Moment hierarchy for the spin-1/2 Heisenberg model on the bond-decorated honeycomb lattice

Spins 1/2 sit on the infinite honeycomb lattice with an extra site on every bond. Its 2D cell has five sites (A1, A2, B1 to B3), and B2(−1,0) is B2 shifted by (−1,0) cells. Each cell's six bonds are equivalent, with J = 1: A1–B1, A1–B2(−1,0), A1–B3(0,−1), A2–B1, A2–B2, A2–B3.
H = Σ J Sᵢ·Sⱼ counts each bond once, with ħ = 1. Bound the ground-state energy per site, e.

Bounds and proved ranges are rounded outwards (lower ends down, upper ends up), and a tiny safety margin can shift even round values. Gaps and percentages come from the printed numbers.

Let c be the mean of ⟨S·S⟩ over the bonds. Then e = 1.2 c. Squares give a first bound. Their four-spin terms cancel by S×S = iS, and an unbonded pair is given its extreme S·S.
Let S be A1's spin, and L the sum over B1, B2(−1,0), B3(0,−1). For U = −2.5 S − 0.5 L + iS×L and V = 1.3 + S·L,
  0 ≤ U†·U + V² = 6.3775 + 8.1 S·L + L².
On average S·L = 3c and L² ≤ 3.75, so 24.3 c ≥ −10.1275.
Multiplying by 4/81 gives e ≥ −0.5002.

Any state bounds e from above. These repeat a unit along the given cell vectors, perhaps with commuting or disjoint gates on top, so that interval arithmetic can evaluate them on the infinite lattice.
optimized unit | repeated by | e ≤
five unentangled spins | (1,0) (0,1) | −0.3 + 10⁻⁶
five spins with 6 commuting gates exp(−iθSᶻSᶻ), one a bond, in local axes | (1,0) (0,1) | −0.4423
one 15-site cluster | (1,1) (1,−2) | −0.4393
one 15-site cluster joined by two 4-site and one 3-site gate | (1,1) (1,−2) | −0.4612

The matrix ⟨P†Q⟩ over any list of operators is positive semidefinite in every state. A ground state averaged over symmetries keeps its energy, so entries can be equated under translations and 12 point operations, and many vanish or coincide by spin symmetries and time reversal. Optimizing over the remaining entries, or moments, is a semidefinite program, whose dual certificate is verified in interval arithmetic. Lists are centred on A1 and B1, with 1 included, and reach is the sum of an operator's sites' distances from the centre, in bonds. For example, with A1, B1, B2(−1,0) as sites 0 to 2, the matrix's real part, summed over components, includes
P \ Q | S₀ | S₁ | S₂ | iS₀×S₁ | iS₀×S₂
S₀ | 3/4 | c | c | −c | −c
S₁ | c | 3/4 | ⟨S₁·S₂⟩ | c | 0
S₂ | c | ⟨S₁·S₂⟩ | 3/4 | 0 | c
iS₀×S₁ | −c | c | 0 | 3/8 − (1/2)c | (1/2)⟨S₁·S₂⟩
iS₀×S₂ | −c | 0 | c | (1/2)⟨S₁·S₂⟩ | 3/8 − (1/2)c

rung | operators added (how many at each centre) | moments | e ≥ | relative gap to −0.4612 | seconds
1 | Sᵢ to reach 1 (4+3) | 3 | −0.9001 | 95% | <0.1
2 | Sᵢ to reach 8 (67+69) | 77 | −0.9001 | 95% | <0.1
3 | Sᵢ·Sⱼ on bonds to reach 15 (72+72) | 164 | −0.6292 | 36% | 0.2
4 | Sᵢ×Sⱼ on bonds to reach 15 (72+72) | 338 | −0.4979 | 8.0% | 0.8
5 | rank-2 SᵢSⱼ on bonds to reach 15 (72+72) | 338 | −0.4979 | 8.0% | 0.9
6 | products of spins two steps apart to reach 10 (162+147) | 1003 | −0.4865 | 5.5% | 4
7 | three-spin products to reach 8 (60+44) | 1388 | −0.4745 | 2.9% | 6
8 | products of spins two steps apart to reach 14 (288+273); three-spin products to reach 21 (372+364) | 3918 | −0.4744 | 2.9% | 64
Rank 2 is the symmetric traceless part of the tensor product, and pairs two steps apart get all three products. Three-spin products live on connected triples, as Sᵢ(Sⱼ·Sₖ) and Sᵢ·(Sⱼ×Sₖ). The levels of a three-arm star require 3c ≥ −1.25, but rungs 1, 2 and 3 have −2.250, −2.250 and −1.573. Rung 4 has −1.245.

Starting from rung 7's −0.4745, each group of operators is either dropped or extended by one shell, and the extensions' gains were used to choose rung 8:
operators | e ≥ if dropped | next reach (how many) | moments | e ≥ if extended
Sᵢ | −0.4770 | not run | – | –
Sᵢ·Sⱼ on bonds | −0.4747 | not run | – | –
Sᵢ×Sⱼ on bonds | −0.4806 | not run | – | –
rank-2 SᵢSⱼ on bonds | −0.4745 | not run | – | –
products of spins two steps apart | −0.4760 | 12 (216+213) | 1564 | −0.4745
three-spin products | −0.4865 | 9 (84+76) | 1622 | −0.4745
Dropping three-spin products costs most, 0.012 or 90% of that rung's gap. Adding Sᵢ·Sⱼ on bonds gained 0.2709 at first, but only 0.0002 of that is lost by dropping them now.

Rung 8 raises the −0.5002 worked out above to −0.4744, with a separate certificate that isn't printed. So −0.4744 ≤ e ≤ −0.4612, which is 0.1612 to 0.1744 below the unentangled state's −0.3. Quantum Monte Carlo on 980 sites at temperature 1/40 gives an uncertified −0.4644 ± 0.0001, 76% of the way from the lower bound to the upper. Minimizing and maximizing a mean under rung 7 and e ≤ −0.4612 bounds it too.
symmetry-averaged mean | rung 8, uncertified | proved range
S·S on A1–A2 (2 steps) | 0.163 | 0.093 to 0.209
S·S on A1–B2 (3 steps) | −0.152 | −0.218 to −0.055
S·S on A1–A1(1,0) (4 steps) | 0.114 | −0.017 to 0.203

At other values of the spin S, rung 7 and a state with commuting gates, its repeating unit and angles chosen afresh for each row, give these bounds, beside the rung's uncertified means, all divided by S²:
S | e/S² ≥ | e/S² ≤ | relative gap | c | S·S on A1–A2
1 | −1.5415 | −1.4625 | 5.4% | −1.28 | 0.76
3/2 | −1.4220 | −1.3702 | 3.8% | −1.18 | 0.82
2 | −1.3641 | −1.3258 | 2.9% | −1.14 | 0.86
5/2 | −1.3300 | −1.2997 | 2.3% | −1.11 | 0.89
3 | −1.3076 | −1.2826 | 1.9% | −1.09 | 0.91